Raising a lower bound with T1 and T2 operators, a few at a time: 4 electrons in 4 orbitals of methylenecyclobutane with its C1–C2 bond stretched to 2.40 Å

Methylenecyclobutane (C₅H₈, SMILES C=C1CCC1, with its heavy atoms numbered from the left), with its C1–C2 bond stretched from 1.32 to 2.40 Å. We keep 4 electrons in 4 atom-centred combinations of RHF/6-31G* orbitals, and freeze the other 34. They are 1 = sp(C1→C2), 2 = sp(C2→C1), 3 = p(C1), 4 = p(C2).

Let a_p and b_p remove an up and a down electron from orbital p, and E_pq = a_p†a_q + b_p†b_q. Then H = Σ h_pq E_pq + ½ Σ (pq|rs) (E_pq E_rs − δ_qr E_ps) is defined by these rounded integrals, with h_pq = h_qp and (pq|rs) = (qp|rs) = (rs|pq). Any others are set to zero. That can drop small repulsion integrals, apart from their mean field, which we add to h. With that and the rounding, this H is only a model of the active space. Energies are in millihartree.
h11 = −1453, h22 = −1592, h33 = −1297, h44 = −1229, h12 = −135, h34 = −21
(11|11) = 639, (11|22) = 319, (11|33) = 512, (11|44) = 248, (22|22) = 687, (22|33) = 258, (22|44) = 554, (33|33) = 532, (33|44) = 209, (44|44) = 596
(12|12) = 7, (13|13) = 35, (24|24) = 77, (34|34) = 2
(11|12) = −15, (11|34) = −5, (22|12) = −2, (22|34) = −9, (33|12) = −15, (33|34) = −6, (44|12) = −5, (44|34) = −15
(12|34) = 2, (13|24) = 7, (14|24) = 3

E₀ is the lowest energy of this finite-basis H for N↑ = 2 up and N↓ = 2 down electrons. Write u_p = a_p†a_p and d_p = b_p†b_p for the occupations. ⟨H⟩ is linear in the moments, the expectation values of normal-ordered products, which make up the reduced density matrices (RDMs). As H is real, we can take the state to be real, so that a product and its adjoint have the same moment. We also average every state over exchanging up and down, so that ⟨d1⟩ = ⟨u1⟩ and so on. Minimizing ⟨H⟩ over all values of the moments that meet a chosen set of necessary conditions is a semidefinite program, and gives a lower bound (the variational 2-RDM method, or bootstrap).

The N-representability conditions that we impose are:
- Sum rules: ⟨(N↑ − 2)X⟩ = ⟨(N↓ − 2)X⟩ = 0, where X is 1, a_p†a_q or b_p†b_q.
- The square O†O has ⟨O†O⟩ ≥ 0 for every real combination O of the operators in a chosen basis, so that their moment matrix ⟨A†B⟩ is positive semidefinite. It has a block for each way of changing N↑ and N↓, up to exchanging them: a†a (with b†b and 1), a†b, aa, ba, a†a†, a†b†, a and a†. Complete blocks give the P (pair), Q (hole pair) and G (particle–hole) conditions.

For a cubic operator O, the three-body terms cancel in the anticommutator {O†, O} = O†O + OO†, which we take as its square. So ⟨{O†, O}⟩ ≥ 0 is one more condition on the same moments (Erdahl). Cubic operators in the basis get blocks of their own, with entries ⟨{A†, B}⟩. The blocks are a†aa (with b†ba) and b†aa, which if complete give the T2 condition, and aaa and baa, which give T1. As in the T2′ condition, block a†aa can also take linear operators L′ and L″, through ⟨(O + L′)†(O + L′) + (O + L″)(O + L″)†⟩ ≥ 0.

This H is small enough to diagonalize, so we do that first. To make a trial state, we take the main kets of the exact lowest state, and optimize and round their amplitudes. This trial state, which we don't normalize, gives an upper bound. In its kets, pq creates the singlet pair a_p†b_q† + a_q†b_p†, and pp creates a_p†b_p†.
ψ = 50|12 34⟩ + 47|22 33⟩ + 31|22 34⟩ + 25|12 33⟩ + 23|11 34⟩ + 13|13 24⟩ + 9|11 44⟩ + 9|12 44⟩ − 7|11 22⟩ + 7|11 33⟩ − 5|33 44⟩ + 4|22 44⟩
Its energy is U ≈ −3778.225. The orbitals hold 0.80, 1.20, 1.22 and 0.78 electrons. By the gap we mean U minus the lower bound, and by a gain or loss a rise or fall of the lower bound. We also use E₀ to judge our progress and decide when to stop.

We start with every linear and quadratic operator in the basis. The bound is then −3786.00.

At each step we look for single operators or small groups that would rule out the current minimizer, and shortlist them, mainly by cheap estimates that use ψ. We try each candidate by solving again, and keep the one that raises the bound most per operator. Those that we show or work through are picked afterwards: the winner, and a sample that favours large gains and violations. Choices are made before rounding, and ties or very near ties are broken arbitrarily. Gains, losses and computed bounds follow from the rounded gaps, so a very small gain or loss shows as zero. Moments, matrix entries, weights and other diagnostics are each rounded from unrounded values, so they can disagree in the last digits, or show as zero when small. Numbers are computed in floating point unless they are called proved. Proved bounds are rounded outwards, and the windows between them come from the printed numbers. By the minimizer we mean the optimal moments, taken near their analytic centre if they aren't unique.

The dual solution is a certificate: it writes ⟨H⟩ as the bound plus nonnegative terms, such as weighted squares. A term's slack is its value in ψ, so the slacks add up to the gap and show where the bound, or ψ, falls short. In a tight certificate, an operator's square can therefore have a large weight only if the operator nearly annihilates ψ. A certificate's split into squares isn't unique, so squares that we quote in different places can come from different splits. If a square averages to −v at the minimizer, forcing it up to zero should raise the bound by about kv²/2, where k is its stiffness. A new operator often gains more than that, since it allows other squares too. One extra solve gives the stiffness of every square: 1/k = gᵀ(∇²Φ)⁻¹g, where g is the gradient of that average with respect to the independent moments, and Φ = −μ Σ log det is the interior-point solver's barrier, summed over the blocks and scalar inequalities, at the central path's point with μ = gap/200.

Step 1. The gap is 7.77. We try 22 candidates, and show 7.
(a) The minimizer has ⟨u3u4⟩ = 0.004 (0.013 in ψ) and ⟨u1⟩ = 0.397 (0.401 in ψ). For A = b1†a4a3,
⟨{A†, A}⟩ = ⟨u1⟩ − ⟨u1d3⟩ − ⟨u1d4⟩ + ⟨u3u4⟩ = −0.0018
So O = A has ⟨{O†, O}⟩ = −0.0018, against 0.0050 in ψ.
Adding b1†a4a3 would give the enlarged matrix the lowest eigenvalue −0.0018, whose eigenvector's square has stiffness 39000, which suggests a gain of 0.06. It gains 0.07.
(b) The minimizer has ⟨d4a1†a2⟩ = 0.156 (0.169 in ψ; coefficient −20 in ⟨H⟩, counting every term with this moment) and ⟨u4⟩ = 0.380 (0.390 in ψ). For A = b4†a3a1, B = b1†a4a3, C = b4†a3a2 and D = b3†a3a1,
⟨{A†, A}⟩ = ⟨u4⟩ + ⟨u1u3⟩ − ⟨u1d4⟩ − ⟨u3d4⟩ = 0.047
⟨{A†, B}⟩ = ⟨a1†b1†b4a4⟩ = −0.003, ⟨{B†, B}⟩ = ⟨u1⟩ − ⟨u1d3⟩ − ⟨u1d4⟩ + ⟨u3u4⟩ = −0.002
⟨{A†, C}⟩ = ⟨u3a1†a2⟩ − ⟨d4a1†a2⟩ = 0.101, ⟨{B†, C}⟩ = ⟨a1†b2†b4a4⟩ = −0.016, ⟨{C†, C}⟩ = ⟨u4⟩ + ⟨u2u3⟩ − ⟨u2d4⟩ − ⟨u3d4⟩ = 0.229
⟨{A†, D}⟩ = ⟨a3†a4⟩ − ⟨d1a3†a4⟩ − ⟨d3a3†a4⟩ = −0.058, ⟨{B†, D}⟩ = ⟨a1†b1†b4a3⟩ = −0.002, ⟨{C†, D}⟩ = −⟨a1†b4†b3a2⟩ = −0.259, ⟨{D†, D}⟩ = ⟨u3⟩ + ⟨u1u3⟩ − ⟨u1d3⟩ − ⟨u3d3⟩ = 0.44
So O = A − 0.8B − 0.8C − 0.4D has ⟨{O†, O}⟩ = −0.035, against 0.0059 in ψ.
Adding b1†a4a3, b3†a3a1, b4†a3a1 and b4†a3a2 would give eigenvalue −0.015 and stiffness 12000, so we expect 1.4. They gain 1.56.
Gains from other candidates: b1†a4a1 and b3†a2a1 → 0.65; b1a2a1 and b3a4a1 → 0.60; b1a2a1, b4a4a1, b3a4a2 and b4a4a2 → 1.56; b1a2a1 and b3a3a2 → 0.64; b1a3a2 and b3a4a3 → 0.65.
We keep b1†a4a3, b3†a3a1, b4†a3a1 and b4†a3a2. The new certificate has b3†a3a1 in the square of b1†a4a3 − 0.61 b4†a3a1 + 0.59 b4†a3a2 + 0.27 b3†a3a1, with weight 106, and its cross terms with b3†a3a1 supply −35 of the coefficient −84 of ⟨a3†a4⟩ in ⟨H⟩.

Step 2. The gap is 6.21. We try 22 candidates, and show 10.
Terms with most slack, taking at most one from each block: the square of u1 + d1 + u3 − 1.82 + … with weight 223 has 1.4; the square of a2†b3 + 0.88 a1†b3 − 0.58 a1†b4 + 0.31 a4†b2 + … with weight 19 has 0.6.
(a) The minimizer has ⟨a1†b2†b1a2⟩ = 0.313 (0.296 in ψ; coefficient 14 in ⟨H⟩) and ⟨u2d4⟩ = 0.160 (0.174 in ψ). For A = b2a4a1 and B = b1a4a2,
⟨{A†, A}⟩ = 1 − ⟨u1⟩ − ⟨u2⟩ − ⟨u4⟩ + ⟨u1u4⟩ + ⟨u1d2⟩ + ⟨u2d4⟩ = 0.229
⟨{A†, B}⟩ = ⟨a1†b2†b1a2⟩ = 0.313, ⟨{B†, B}⟩ = 1 − ⟨u1⟩ − ⟨u2⟩ − ⟨u4⟩ + ⟨u1d2⟩ + ⟨u1d4⟩ + ⟨u2u4⟩ = 0.404
So O = A − 0.8B has ⟨{O†, O}⟩ = −0.013, against 0.0031 in ψ.
Adding b2a4a1 and b1a4a2 would give eigenvalue −0.0079 and stiffness 25000, so we expect 0.78. They gain 0.65, though neither helps alone.
(b) The minimizer has ⟨u3u4⟩ = 0.003 (0.013 in ψ) and ⟨u1d4⟩ = 0.233 (0.226 in ψ). For A = b1†a4a3 and B = b3†a3a2,
⟨{A†, A}⟩ = ⟨u1⟩ − ⟨u1d3⟩ − ⟨u1d4⟩ + ⟨u3u4⟩ = 0.0015
⟨{A†, B}⟩ = ⟨a1†b2†b4a3⟩ = 0.031, ⟨{B†, B}⟩ = ⟨u3⟩ + ⟨u2u3⟩ − ⟨u2d3⟩ − ⟨u3d3⟩ = 0.28
So O = A − 0.1B has ⟨{O†, O}⟩ = −0.0019, against 0.0018 in ψ.
Adding b3†a3a2 would give eigenvalue −0.0077 and stiffness 9000, so we expect 0.27. It gains 0.44.
(c) The minimizer has ⟨d3a3†a4⟩ = 0.266 (0.255 in ψ; coefficient −24 in ⟨H⟩) and ⟨u1d2⟩ = 0.321 (0.310 in ψ). For A = b2†a2a1, B = b3†a4a2, C = b4†a3a2 and D = b3†a3a2,
⟨{A†, A}⟩ = ⟨u2⟩ + ⟨u1u2⟩ − ⟨u1d2⟩ − ⟨u2d2⟩ = 0.009
⟨{A†, B}⟩ = ⟨a1†b3†b2a4⟩ = −0.004, ⟨{B†, B}⟩ = ⟨u3⟩ + ⟨u2u4⟩ − ⟨u2d3⟩ − ⟨u3d4⟩ = 0.047
⟨{A†, C}⟩ = ⟨a1†b4†b2a3⟩ = 0.044, ⟨{B†, C}⟩ = −⟨a3†b3†b4a4⟩ = −0.039, ⟨{C†, C}⟩ = ⟨u4⟩ + ⟨u2u3⟩ − ⟨u2d4⟩ − ⟨u3d4⟩ = 0.214
⟨{A†, D}⟩ = ⟨a1†b3†b2a3⟩ = −0.007, ⟨{B†, D}⟩ = ⟨u2a3†a4⟩ − ⟨d3a3†a4⟩ = −0.051, ⟨{C†, D}⟩ = ⟨a3†a4⟩ − ⟨d2a3†a4⟩ − ⟨d3a3†a4⟩ = −0.146, ⟨{D†, D}⟩ = ⟨u3⟩ + ⟨u2u3⟩ − ⟨u2d3⟩ − ⟨u3d3⟩ = 0.278
So O = A − 0.6B − 0.5C − 0.4D has ⟨{O†, O}⟩ = −0.016, against 0.0073 in ψ.
Adding b2†a2a1, b3†a3a2 and b3†a4a2 would give eigenvalue −0.015 and stiffness 5900, so we expect 0.66. They gain 1.63, and separately they gain 0.12, 0.44 and 0.02.
Gains from other candidates: b1†a2a1 → 0.15; b1†a3a2, b2†a3a1 and b3†a2a1 → 0.63; b2†a4a3 → 0.14; b3†a4a1 and b3†a4a2 → 0.73; b3†a3a2 and b3†a4a2 → 0.69; b4†a4a1 → 0.09; b4†a4a2 → 0.44.
We keep b2†a2a1, b3†a3a2 and b3†a4a2.

Step 3. The gap is 4.58. We try 22 candidates, and show 10.
Slack in each block or other part of the certificate, leaving out any that rounds to zero: a†a 2.94, a†b 0.06, aa 0.07, ba 0.43, a†a† 0.07, a†b† 0.57, b†aa 0.44.
Terms with most slack: the square of u3 + d3 + 0.99 u1 − 1.75 + … with weight 207 has 1.1; the square of a2†b2† + 0.39 a1†b1† + 0.39 a1†b2† + 0.39 a2†b1† + … with weight 66 has 0.28.
The off-diagonal moments that lower the minimizer's energy most, relative to ψ, are ⟨a2†b2†b4a4⟩ = −0.028 (−0.020 in ψ; coefficient 154 in ⟨H⟩), ⟨d3a1†a2⟩ = 0.249 (0.245 in ψ; coefficient −60 in ⟨H⟩), ⟨a1†b1†b2a2⟩ = 0.110 (0.120 in ψ; coefficient 14 in ⟨H⟩) and ⟨a1†b1†b3a3⟩ = −0.0271 (−0.0251 in ψ; coefficient 70 in ⟨H⟩).
The minimizer has ⟨u2d3⟩ = 0.442 (0.434 in ψ) and ⟨d3a1†a2⟩ = 0.249 (0.245 in ψ; coefficient −60 in ⟨H⟩). For A = b3†a4a2, B = b3†a4a1, C = b2†a2a1 and D = b3†a3a2,
⟨{A†, A}⟩ = ⟨u3⟩ + ⟨u2u4⟩ − ⟨u2d3⟩ − ⟨u3d4⟩ = 0.0489
⟨{A†, B}⟩ = ⟨u4a1†a2⟩ − ⟨d3a1†a2⟩ = −0.0881, ⟨{B†, B}⟩ = ⟨u3⟩ + ⟨u1u4⟩ − ⟨u1d3⟩ − ⟨u3d4⟩ = 0.209
⟨{A†, C}⟩ = ⟨a1†b3†b2a4⟩ = −0.0058, ⟨{B†, C}⟩ = −⟨a2†b3†b2a4⟩ = 0.0160, ⟨{C†, C}⟩ = ⟨u2⟩ + ⟨u1u2⟩ − ⟨u1d2⟩ − ⟨u2d2⟩ = 0.015
⟨{A†, D}⟩ = ⟨u2a3†a4⟩ − ⟨d3a3†a4⟩ = −0.0441, ⟨{B†, D}⟩ = ⟨a1†a4†a3a2⟩ = 0.188, ⟨{C†, D}⟩ = ⟨a1†b3†b2a3⟩ = −0.013, ⟨{D†, D}⟩ = ⟨u3⟩ + ⟨u2u3⟩ − ⟨u2d3⟩ − ⟨u3d3⟩ = 0.270
So O = A + 0.9B − 0.8C − 0.5D has ⟨{O†, O}⟩ = −0.013, against 0.0063 in ψ.
Adding b3†a4a1 would give eigenvalue −0.0056 and stiffness 18000, so we expect 0.28. It gains 0.26.
Other candidates:
add | lowest eigenvector of the enlarged matrix | eigenvalue −v | eigenvector's square in ψ | k | kv²/2 | gain
b3†b2a1, b3†b1a2 | 0.8 b3†b1a2 − 0.6 b3†b2a1 | −0.0052 | 0.0069 | 13000 | 0.18 | 0.16
b1†a2a1 | 0.7 b1†a2a1 + 0.5 b4†a3a1 − 0.3 b4†a3a2 − 0.2 b3†a4a2 + … | −0.0056 | 0.00086 | 10000 | 0.16 | 0.19
b1†a3a1, b2†a3a2 | 0.8 b2†a3a2 + 0.6 b1†a3a1 | −0.0089 | 0.0019 | 16000 | 0.63 | 0.46
b1†a4a1, b2†a3a1, b2†a4a2 | 0.8 b1†a4a1 + 0.6 b2†a4a2 + 0.2 b2†a3a1 | −0.011 | 0.0006 | 8400 | 0.51 | 0.49
b2†a4a3 | 0.8 b2†a4a3 + 0.4 b3†a4a2 + 0.3 b4†a3a2 + 0.2 b3†a3a2 + … | −0.0057 | 0.00074 | 11000 | 0.18 | 0.19
b4†a4a1 | 0.7 b2†a2a1 − 0.5 b3†a4a2 − 0.4 b4†a4a1 + 0.2 b4†a3a2 + … | −0.0056 | 0.00059 | 8000 | 0.13 | 0.20
b4†a4a2 | 0.6 b2†a2a1 + 0.4 b4†a3a1 − 0.4 b4†a3a2 + 0.2 b4†a4a2 + … | −0.0015 | 0.00080 | 35000 | 0.04 | 0.09
b1a4a1, b2a4a1, b1a4a2 | 0.8 b2a4a1 − 0.6 b1a4a2 + 0.09 b1a4a1 | −0.011 | 0.0016 | 13000 | 0.79 | 0.57
b2a4a1, b1a4a2 | 0.8 b2a4a1 − 0.6 b1a4a2 | −0.0089 | 0.0019 | 16000 | 0.63 | 0.46
We keep b3†a4a1, which takes two electrons from sp(C1→C2) and p(C2) and puts one into p(C1). To see why b3†a4a1 and b3†a3a2 go together, note that (b3†a4a1)†|22 33⟩ = (b3†a3a2)†|12 34⟩. These kets have amplitudes 47 and 50 in ψ, so they cancel in the adjoint of b3†a4a1 − 0.94 b3†a3a2. Its square averages to 0.083 in ψ, against 0.20 for b3†a4a1 alone. The new certificate has b3†a4a1 in the square of b1†a4a3 − 0.99 b3†a4a2 + 0.98 b2†a2a1 − 0.88 b3†a4a1 + 0.49 b3†a3a2 + …, with weight 23, and its cross terms with b3†a4a1 supply −40 of the coefficient −60 of ⟨d3a1†a2⟩ in ⟨H⟩.

Step 4. The gap is 4.32. We try 22 candidates, and show 8.
The minimizer has ⟨a1†b2†b1a2⟩ = 0.311 (0.296 in ψ; coefficient 14 in ⟨H⟩) and ⟨a1†a3†a4a2⟩ = 0.086 (0.103 in ψ; coefficient 8 in ⟨H⟩). For A = b2†a3a2, B = b1†a3a1 and C = b1†a4a2,
⟨{A†, A}⟩ = ⟨u2⟩ + ⟨u2u3⟩ − ⟨u2d2⟩ − ⟨u2d3⟩ = 0.231
⟨{A†, B}⟩ = −⟨a1†b2†b1a2⟩ = −0.311, ⟨{B†, B}⟩ = ⟨u1⟩ + ⟨u1u3⟩ − ⟨u1d1⟩ − ⟨u1d3⟩ = 0.397
⟨{A†, C}⟩ = −⟨a1†b3†b4a2⟩ = −0.089, ⟨{B†, C}⟩ = ⟨a1†a3†a4a2⟩ = 0.086, ⟨{C†, C}⟩ = ⟨u1⟩ − ⟨u1d2⟩ − ⟨u1d4⟩ + ⟨u2u4⟩ = 0.10
So O = A + 0.7B + 0.3C has ⟨{O†, O}⟩ = −0.018, against 0.0014 in ψ.
Adding b1†a3a1, b1†a4a2 and b2†a3a2 would give eigenvalue −0.011 and stiffness 15000, so we expect 0.91. They gain 0.66, though none of them helps alone.
Other candidates:
add | eigenvector | −v | in ψ | k | kv²/2 | gain
b1†a2a1 | 0.7 b1†a2a1 + 0.4 b3†a3a2 + 0.3 b4†a3a1 − 0.3 b3†a4a2 + … | −0.0065 | 0.00044 | 13000 | 0.27 | 0.43
b1†a4a1, b2†a3a1, b2†a4a2 | 0.8 b1†a4a1 + 0.6 b2†a4a2 + 0.2 b2†a3a1 | −0.010 | 0.0006 | 8100 | 0.41 | 0.38
b1†a4a1, b2†a4a2 | 0.8 b1†a4a1 + 0.6 b2†a4a2 | −0.0062 | 0.0018 | 11000 | 0.21 | 0.23
b2†a4a3 | 0.8 b2†a4a3 + 0.5 b3†a4a2 + 0.3 b4†a3a2 − 0.2 b1†a4a3 + … | −0.0068 | 0.00046 | 16000 | 0.37 | 0.60
b3a2a1, b3a4a3 | 0.9 b3a4a3 + 0.4 b3a2a1 | −0.0020 | 0.00011 | 54000 | 0.11 | 0.15
b1a3a1, b2a4a1, b1a4a2 | 0.8 b2a4a1 − 0.6 b1a4a2 − 0.2 b1a3a1 | −0.011 | 0.0005 | 15000 | 0.91 | 0.66
b2a3a1, b1a3a2 | 0.8 b1a3a2 − 0.6 b2a3a1 | −0.0062 | 0.0018 | 11000 | 0.21 | 0.23
We keep b2†a4a3, which takes two electrons from p(C1) and p(C2) and puts one into sp(C2→C1).

Step 5. The gap is 3.72. We try 22 candidates, and show 6.
add | eigenvector | −v | in ψ | k | kv²/2 | gain
b1†a2a1 | 0.7 b1†a2a1 + 0.4 b3†a3a2 − 0.4 b3†a4a2 + 0.3 b4†a3a1 + … | −0.0049 | 0.00075 | 14000 | 0.17 | 0.25
b1†a4a1, b2†a4a2 | 0.8 b1†a4a1 + 0.6 b2†a4a2 | −0.0045 | 0.0018 | 13000 | 0.13 | 0.11
b4†a4a1 | 0.8 b2†a2a1 − 0.5 b4†a4a1 − 0.3 b3†a4a2 + 0.3 b3†a4a1 + … | −0.0056 | 0.00051 | 14000 | 0.22 | 0.34
b2a3a1, b3a4a3 | b3a4a3 + 0.1 b2a3a1 | −0.0016 | 0.00075 | 41000 | 0.05 | 0.05
b2a4a1, b1a4a2 | 0.8 b2a4a1 − 0.6 b1a4a2 | −0.0073 | 0.0018 | 22000 | 0.59 | 0.45
b1a3a2, b3a4a3 | b3a4a3 + 0.1 b1a3a2 | −0.0011 | 0.0011 | 57000 | 0.03 | 0.04
We keep b4†a4a1, which takes two electrons from sp(C1→C2) and p(C2) and puts one into p(C2). Note that b2†a2a1|13 24⟩ = b4†a4a1|12 34⟩. These kets have amplitudes 13 and 50 in ψ, so they cancel in b2†a2a1 − 0.26 b4†a4a1. Its square averages to 0.0083 in ψ, against 0.023 for b2†a2a1 alone. The new certificate has b4†a4a1 in the square of b2†a2a1 + 0.3 b2†a4a3 − 0.29 b4†a4a1 − 0.24 b3†a4a2 + …, with weight 117, and its cross terms with b4†a4a1 supply 68 of the coefficient 154 of ⟨a2†b4†b2a4⟩ in ⟨H⟩.

Step 6. The gap is 3.38. We try 21 candidates, and show 9.
(a) The minimizer has ⟨u1⟩ = 0.414 (0.401 in ψ) and ⟨a1†b2†b1a2⟩ = 0.309 (0.296 in ψ; coefficient 14 in ⟨H⟩). For A = b1a3a2, B = b2a3a1 and C = b4a2a1,
⟨{A†, A}⟩ = 1 − ⟨u1⟩ − ⟨u2⟩ − ⟨u3⟩ + ⟨u1d2⟩ + ⟨u1d3⟩ + ⟨u2u3⟩ = 0.220
⟨{A†, B}⟩ = ⟨a1†b2†b1a2⟩ = 0.309, ⟨{B†, B}⟩ = 1 − ⟨u1⟩ − ⟨u2⟩ − ⟨u3⟩ + ⟨u1u3⟩ + ⟨u1d2⟩ + ⟨u2d3⟩ = 0.413
⟨{A†, C}⟩ = −⟨a1†b3†b1a4⟩ = −0.018, ⟨{B†, C}⟩ = ⟨a2†b3†b2a4⟩ = −0.015, ⟨{C†, C}⟩ = 1 − ⟨u1⟩ − ⟨u2⟩ − ⟨u4⟩ + ⟨u1u2⟩ + ⟨u1d4⟩ + ⟨u2d4⟩ = 0.01
So O = A − 0.7B + 0.3C has ⟨{O†, O}⟩ = −0.014, against 0.0043 in ψ.
Adding b4a2a1, b2a3a1 and b1a3a2 would give eigenvalue −0.0091 and stiffness 14000, so we expect 0.58. They gain 0.47, though none of them helps alone.
(b) The minimizer has ⟨a1†b2†b1a2⟩ = 0.309 (0.296 in ψ; coefficient 14 in ⟨H⟩) and ⟨u1d4⟩ = 0.240 (0.226 in ψ). For A = b1†a4a1, B = b2†a4a2 and C = b2†a3a1,
⟨{A†, A}⟩ = ⟨u1⟩ + ⟨u1u4⟩ − ⟨u1d1⟩ − ⟨u1d4⟩ = 0.220
⟨{A†, B}⟩ = −⟨a1†b2†b1a2⟩ = −0.309, ⟨{B†, B}⟩ = ⟨u2⟩ + ⟨u2u4⟩ − ⟨u2d2⟩ − ⟨u2d4⟩ = 0.413
⟨{A†, C}⟩ = −⟨a1†b3†b4a2⟩ = −0.087, ⟨{B†, C}⟩ = ⟨a1†a3†a4a2⟩ = 0.087, ⟨{C†, C}⟩ = ⟨u2⟩ + ⟨u1u3⟩ − ⟨u1d2⟩ − ⟨u2d3⟩ = 0.10
So O = A + 0.7B + 0.3C has ⟨{O†, O}⟩ = −0.017, against 0.0014 in ψ.
Adding b1†a4a1, b2†a3a1 and b2†a4a2 would give eigenvalue −0.011 and stiffness 12000, so we expect 0.73. They gain 0.53, though none of them helps alone.
(c) The minimizer has ⟨u1⟩ = 0.414 (0.401 in ψ) and ⟨a1†b2†b1a2⟩ = 0.309 (0.296 in ψ; coefficient 14 in ⟨H⟩). For A = b2a4a1 and B = b1a4a2,
⟨{A†, A}⟩ = 1 − ⟨u1⟩ − ⟨u2⟩ − ⟨u4⟩ + ⟨u1u4⟩ + ⟨u1d2⟩ + ⟨u2d4⟩ = 0.217
⟨{A†, B}⟩ = ⟨a1†b2†b1a2⟩ = 0.309, ⟨{B†, B}⟩ = 1 − ⟨u1⟩ − ⟨u2⟩ − ⟨u4⟩ + ⟨u1d2⟩ + ⟨u1d4⟩ + ⟨u2u4⟩ = 0.412
So O = A − 0.7B has ⟨{O†, O}⟩ = −0.014, against 0.0048 in ψ.
Adding b2a4a1 and b1a4a2 would give eigenvalue −0.0095 and stiffness 27000, so we expect 1.2. They gain 0.80, though neither helps alone.
Gains from other candidates: b1†a2a1 → 0.30; b1†a4a1, b2†a4a2 and b4†a4a3 → 0.47; b4†a4a2 → 0.33; b4a2a1 and b1a4a2 → 0.06; b2a3a1, b1a3a2 and b2a4a2 → 0.53; b3a4a3 and b4a4a3 → 0.00.
We keep b2a4a1 and b1a4a2. Note that (b2a4a1)†|12 34⟩ = (b1a4a2)†|12 34⟩ and (b2a4a1)†|13 24⟩ = −(b1a4a2)†|12 34⟩. In ψ, |12 34⟩ and |13 24⟩ have amplitudes 50 and 13, so they cancel in the adjoint of b2a4a1 − 0.74 b1a4a2. Its square averages to 0.0032 in ψ, against 0.23 for b2a4a1 alone. The new certificate has b1a4a2 in the square of b2a4a1 − 0.77 b1a4a2, with weight 80.

Step 7. The gap is 2.579. We try 20 candidates, and show 9.
Slack by part: a†a 1.21, a†b 0.09, ba 0.36, a†b† 0.38, b†aa 0.31, baa 0.23.
Terms with most slack: the square of u1 + d1 + 0.87 u3 − 1.77 + … with weight 245 has 0.9; the square of b2a4a1 − 0.77 b1a4a2 with weight 80 has 0.22.
(a) The minimizer has ⟨u1⟩ = 0.411 (0.401 in ψ) and ⟨a1†b2†b1a2⟩ = 0.303 (0.296 in ψ; coefficient 14 in ⟨H⟩). For A = b2a4a1, B = b1a4a2 and C = b1a3a1,
⟨{A†, A}⟩ = 1 − ⟨u1⟩ − ⟨u2⟩ − ⟨u4⟩ + ⟨u1u4⟩ + ⟨u1d2⟩ + ⟨u2d4⟩ = 0.2344
⟨{A†, B}⟩ = ⟨a1†b2†b1a2⟩ = 0.3026, ⟨{B†, B}⟩ = 1 − ⟨u1⟩ − ⟨u2⟩ − ⟨u4⟩ + ⟨u1d2⟩ + ⟨u1d4⟩ + ⟨u2u4⟩ = 0.3907
⟨{A†, C}⟩ = ⟨a1†b3†b4a2⟩ = 0.087, ⟨{B†, C}⟩ = ⟨a1†a3†a4a2⟩ = 0.091, ⟨{C†, C}⟩ = 1 − 2⟨u1⟩ − ⟨u3⟩ + ⟨u1u3⟩ + ⟨u1d1⟩ + ⟨u1d3⟩ = 0.10
So O = A − 0.7B − 0.2C has ⟨{O†, O}⟩ = −0.0031, against 0.00048 in ψ.
Adding b1a3a1 would give eigenvalue −0.0023 and stiffness 84000, so we expect 0.22. It gains 0.240.
(b) The minimizer has ⟨u1d2⟩ = 0.321 (0.310 in ψ). For A = b2†a2a1, B = b3†a4a2, C = b1†a2a1 and D = b4†a4a1,
⟨{A†, A}⟩ = ⟨u2⟩ + ⟨u1u2⟩ − ⟨u1d2⟩ − ⟨u2d2⟩ = 0.0168
⟨{A†, B}⟩ = ⟨a1†b3†b2a4⟩ = −0.0078, ⟨{B†, B}⟩ = ⟨u3⟩ + ⟨u2u4⟩ − ⟨u2d3⟩ − ⟨u3d4⟩ = 0.0511
⟨{A†, C}⟩ = ⟨a1†a2⟩ − ⟨d1a1†a2⟩ − ⟨d2a1†a2⟩ = −0.0008, ⟨{B†, C}⟩ = ⟨a1†b3†b1a4⟩ = 0.0171, ⟨{C†, C}⟩ = ⟨u1⟩ + ⟨u1u2⟩ − ⟨u1d1⟩ − ⟨u1d2⟩ = 0.018
⟨{A†, D}⟩ = −⟨a2†b4†b2a4⟩ = 0.0579, ⟨{B†, D}⟩ = −⟨a1†b3†b4a2⟩ = −0.0870, ⟨{C†, D}⟩ = −⟨a1†b4†b2a4⟩ = −0.0023, ⟨{D†, D}⟩ = ⟨u4⟩ + ⟨u1u4⟩ − ⟨u1d4⟩ − ⟨u4d4⟩ = 0.280
So O = A − 0.7B + 0.6C − 0.4D has ⟨{O†, O}⟩ = −0.0052, against 0.0028 in ψ.
Adding b1†a2a1 would give eigenvalue −0.0065 and stiffness 12000, so we expect 0.25. It gains 0.323.
Gains from other candidates: b1†a4a1, b2†a3a1 and b3†a4a3 → 0.006; b1†a4a1, b3†a4a3 and b4†a4a3 → 0.067; b4†a4a2 → 0.285; b4a2a1 → 0.065; b1a4a1 → 0.092; b1a3a2 → 0.071; b4a4a3 → 0.036.
We keep b1†a2a1, which takes two electrons from sp(C1→C2) and sp(C2→C1) and puts one into sp(C1→C2). Note that b1†a2a1|13 24⟩ = −b3†a3a2|12 34⟩. These kets have amplitudes 13 and 50 in ψ, so they cancel in b1†a2a1 + 0.26 b3†a3a2. Its square averages to 0.0083 in ψ, against 0.023 for b1†a2a1 alone. The new certificate has b1†a2a1 in the square of b2†a2a1 + 0.85 b1†a2a1 + 0.56 b4†a3a2 + 0.28 b3†a3a2 + …, with weight 78, and its cross terms with b1†a2a1 supply 37 of the coefficient 70 of ⟨a1†b3†b1a3⟩ in ⟨H⟩.

Step 8. The gap is 2.256. We try 19 candidates, and show 8.
(a) The minimizer has ⟨u1d2⟩ = 0.319 (0.310 in ψ) and ⟨u1d1⟩ = 0.0860 (0.0830 in ψ). For A = b1†a2a1, B = b2†a4a3, C = b4†a3a1 and D = b4†a4a2,
⟨{A†, A}⟩ = ⟨u1⟩ + ⟨u1u2⟩ − ⟨u1d1⟩ − ⟨u1d2⟩ = 0.01689
⟨{A†, B}⟩ = 0, ⟨{B†, B}⟩ = ⟨u2⟩ − ⟨u2d3⟩ − ⟨u2d4⟩ + ⟨u3u4⟩ = 0.0047
⟨{A†, C}⟩ = −⟨a1†b3†b2a4⟩ = 0.00863, ⟨{B†, C}⟩ = ⟨a1†b2†b4a4⟩ = −0.0065, ⟨{C†, C}⟩ = ⟨u4⟩ + ⟨u1u3⟩ − ⟨u1d4⟩ − ⟨u3d4⟩ = 0.0515
⟨{A†, D}⟩ = ⟨a1†b4†b1a4⟩ = 0.08064, ⟨{B†, D}⟩ = −⟨a2†b2†b4a3⟩ = −0.0023, ⟨{C†, D}⟩ = ⟨a1†a3†a4a2⟩ = 0.0929, ⟨{D†, D}⟩ = ⟨u4⟩ + ⟨u2u4⟩ − ⟨u2d4⟩ − ⟨u4d4⟩ = 0.4408
So O = A + 0.3B + 0.3C − 0.25D has ⟨{O†, O}⟩ = −0.00040, against 0.00091 in ψ.
Adding b4†a4a2 would give eigenvalue −0.0012 and stiffness 8400, so we expect 0.006. It gains 0.022.
(b) The minimizer has ⟨u1⟩ = 0.408 (0.401 in ψ) and ⟨a1†b2†b1a2⟩ = 0.302 (0.296 in ψ; coefficient 14 in ⟨H⟩). For A = b2a4a1, B = b1a4a2 and C = b1a3a1,
⟨{A†, A}⟩ = 1 − ⟨u1⟩ − ⟨u2⟩ − ⟨u4⟩ + ⟨u1u4⟩ + ⟨u1d2⟩ + ⟨u2d4⟩ = 0.2320
⟨{A†, B}⟩ = ⟨a1†b2†b1a2⟩ = 0.3023, ⟨{B†, B}⟩ = 1 − ⟨u1⟩ − ⟨u2⟩ − ⟨u4⟩ + ⟨u1d2⟩ + ⟨u1d4⟩ + ⟨u2u4⟩ = 0.3940
⟨{A†, C}⟩ = ⟨a1†b3†b4a2⟩ = 0.087, ⟨{B†, C}⟩ = ⟨a1†a3†a4a2⟩ = 0.093, ⟨{C†, C}⟩ = 1 − 2⟨u1⟩ − ⟨u3⟩ + ⟨u1u3⟩ + ⟨u1d1⟩ + ⟨u1d3⟩ = 0.10
So O = A − 0.7B − 0.2C has ⟨{O†, O}⟩ = −0.0029, against 0.00048 in ψ.
Adding b1a3a1 would give eigenvalue −0.0021 and stiffness 120000, so we expect 0.26. It gains 0.249.
Gains from other candidates: b1†a3a1, b1†a3a2 and b4†a4a3 → 0.006; b1†a3a1, b2†a4a2 and b4†a4a3 → 0.005; b3a2a1 → 0.052; b4a2a1 → 0.057; b1a4a1 → 0.115; b4a4a3 → 0.054.
We keep b1a3a1, which takes three electrons from sp(C1→C2) and p(C1). The new certificate has b1a3a1 in the square of b2a4a1 − 0.74 b1a4a2 − 0.16 b1a3a1, with weight 99.

Step 9. The gap is 2.007. We try 21 candidates, and show 11.
(a) The minimizer has ⟨u1⟩ = 0.408 (0.401 in ψ). For A = b1a4a1, B = b2a4a2, C = b1a3a1 and D = b2a3a1,
⟨{A†, A}⟩ = 1 − 2⟨u1⟩ − ⟨u4⟩ + ⟨u1u4⟩ + ⟨u1d1⟩ + ⟨u1d4⟩ = 0.2527
⟨{A†, B}⟩ = ⟨a1†b1†b2a2⟩ = 0.1168, ⟨{B†, B}⟩ = 1 − 2⟨u2⟩ − ⟨u4⟩ + ⟨u2u4⟩ + ⟨u2d2⟩ + ⟨u2d4⟩ = 0.0982
⟨{A†, C}⟩ = −⟨a3†a4⟩ + ⟨u1a3†a4⟩ + ⟨d1a3†a4⟩ = −0.0819, ⟨{B†, C}⟩ = 0, ⟨{C†, C}⟩ = 1 − 2⟨u1⟩ − ⟨u3⟩ + ⟨u1u3⟩ + ⟨u1d1⟩ + ⟨u1d3⟩ = 0.099
⟨{A†, D}⟩ = ⟨a1†b4†b3a2⟩ = 0.2506, ⟨{B†, D}⟩ = ⟨a1†a3†a4a2⟩ = 0.0943, ⟨{C†, D}⟩ = −⟨a1†a2⟩ + ⟨d1a1†a2⟩ + ⟨d3a1†a2⟩ = −0.0168, ⟨{D†, D}⟩ = 1 − ⟨u1⟩ − ⟨u2⟩ − ⟨u3⟩ + ⟨u1u3⟩ + ⟨u1d2⟩ + ⟨u2d3⟩ = 0.386
So O = A − 0.8B + 0.7C − 0.4D has ⟨{O†, O}⟩ = −0.0064, against 0.0060 in ψ.
Adding b2a3a1, b1a4a1 and b2a4a2 would give eigenvalue −0.0062 and stiffness 15000, so we expect 0.29. They gain 0.314, and separately they gain 0.043, 0.024 and 0.000.
(b) The minimizer has ⟨u3u4⟩ = 0.008 (0.013 in ψ) and ⟨u4⟩ = 0.3869 (0.3901 in ψ). For A = b4†a4a3 and B = b1†a3a1,
⟨{A†, A}⟩ = ⟨u4⟩ + ⟨u3u4⟩ − ⟨u3d4⟩ − ⟨u4d4⟩ = 0.0171
⟨{A†, B}⟩ = ⟨a1†b4†b1a4⟩ = 0.0844, ⟨{B†, B}⟩ = ⟨u1⟩ + ⟨u1u3⟩ − ⟨u1d1⟩ − ⟨u1d3⟩ = 0.386
So O = A − 0.2B has ⟨{O†, O}⟩ = −0.0012, against 0.0031 in ψ.
Adding b1†a3a1 and b4†a4a3 would give eigenvalue −0.0013 and stiffness 14000, so we expect 0.012. They gain 0.011, though neither helps alone.
Gains from other candidates: b4†a4a2 → 0.061; b4a2a1 → 0.064; b2a3a1 → 0.043; b1a4a1 and b2a3a2 → 0.186; b1a3a2 → 0.041; b1a3a2, b2a3a2 and b2a4a2 → 0.289; b2a3a2 → 0.034; b3a4a3 → 0.041; b4a4a3 → 0.027.
We keep b2a3a1, b1a4a1 and b2a4a2.

Step 10. The gap is 1.693. We try 15 candidates, and show 7.
Off the diagonal, the energy is lowered most by ⟨a2†b2†b4a4⟩ = −0.0217 (−0.0200 in ψ; coefficient 154 in ⟨H⟩), ⟨a1†a4†a3a2⟩ = 0.202 (0.196 in ψ; coefficient −20 in ⟨H⟩), ⟨a1†b1†b2a2⟩ = 0.113 (0.120 in ψ; coefficient 14 in ⟨H⟩) and ⟨a1†a3†a4a2⟩ = 0.093 (0.103 in ψ; coefficient 8 in ⟨H⟩).
Gains from some candidates: b1†a3a1, b1†a4a2 and b4†a4a3 → 0.000; b4†a4a2 → 0.007; b3a2a1 → 0.018; b4a2a1 → 0.008; b4a2a1 and b2a3a2 → 0.138; b4a2a1, b2a3a2 and b4a4a3 → 0.155; b1a3a2 → 0.026.
A larger group can help where its members can't. So when progress is slow, we may also add many of a block's operators at once, and repeatedly drop those that the certificate needs least. Of the groups along the way that are small enough for one step (never over 14) and keep over 15% of the gain that the pruning starts with, we take the one that gains most per operator. Blocks that are hardly violated or lack fewer than four operators are left out. A dash means that the operators added gain too little to be worth pruning, or that pruning left no such group. In block a†aa the pruning starts from only 64 of the missing operators.
block | lowest eigenvalue if complete | missing operators | gain from all | group left by pruning | its gain | per operator
a†aa | −0.0052 | 96 | 0.999 | – | – | –
b†aa | −0.0018 | 13 | 0.197 | b1†a3a1, b1†a4a1, b1†a3a2, b2†a3a1, b2†a4a1, b2†a3a2, b2†a4a2, b3†a2a1, b3†a4a3, b4†a4a3 | 0.179 | 0.018
baa | −0.0018 | 18 | 0.197 | b4a2a1, b2a3a2 | 0.138 | 0.069
We keep b4a2a1 and b2a3a2.

Step 11. The gap is 1.555. We try 6 candidates, and show 4.
Gains from some candidates: b4†a4a2 → 0.021; b3a2a1 → 0.024; b1a3a2 → 0.019; b3a4a3 → 0.014.
We again add many operators at once and prune them. In block a†aa the pruning starts from only 64 of the missing operators.
block | lowest eigenvalue if complete | missing operators | gain from all | group left by pruning | its gain | per operator
a†aa | −0.0042 | 96 | 0.861 | – | – | –
b†aa | −0.00088 | 13 | 0.059 | b1†a3a1, b1†a4a1, b1†a3a2, b2†a3a1, b2†a4a1, b2†a4a2, b3†a2a1, b3†a4a3, b4†a4a3 | 0.047 | 0.0052
baa | −0.00088 | 16 | 0.059 | b3a2a1, b1a3a2, b3a4a3 | 0.053 | 0.018
We keep b3a2a1, which takes three electrons from sp(C1→C2), sp(C2→C1) and p(C1).

With 20 operators added, the bound is −3779.756 and the gap is 1.531. We stop here, after trying two more steps and undoing them, because they gain little per operator. The first one's best candidate, b4a4a3, would gain only 0.019. Adding many operators at once and pruning them gives no better small group.

To judge what completing one block would gain, we can add up kv²/2 over the negative eigenvectors that it would have at the last minimizer:
block | lowest eigenvalue | Σ kv²/2 | gain
a†aa | −0.0045 | 0.53 | 0.837
b†aa | −0.00067 | 0.034 | 0.035
aaa | 0 | 0 | 0.000
baa | −0.00067 | 0.034 | 0.035
Completing every cubic block would leave a gap of 0.693.

The sum-of-squares certificate for the conditions that we chose, rounded to rational numbers and verified in exact arithmetic, proves E₀ ≥ −3779.756. These are some of its main squares:
weight | operator | slack
243 | d1 + 0.99 u1 + 0.85 d3 − 1.79 + … | 0.72
185 | b1†a4a3 + 0.36 b1†a2a1 − 0.26 b4†a3a1 + 0.24 b4†a3a2 + … | 0.01
146 | b2a4a1 − 0.53 b1a4a2 − 0.33 b2a3a2 + 0.2 b4a2a1 + … | 0.01
112 | b3†a4a2 − 0.89 b2†a2a1 − 0.48 b1†a2a1 − 0.45 b4†a3a1 + … | 0.10
50 | b2a3a2 − 0.77 b2a4a2 − 0.74 b4a2a1 − 0.55 b1a4a2 + … | 0.01
33 | b2†a4a3 − 0.48 b3†a3a1 − 0.3 b1†a2a1 − 0.28 b3†a4a1 + … | 0.0003

With the trial state, we have proved −3779.756 ≤ E₀ ≤ −3778.224, a window of 1.532. Our earlier diagonalization gave E₀ ≈ −3778.268, so the lower bound is off by 1.488 and the upper by 0.044.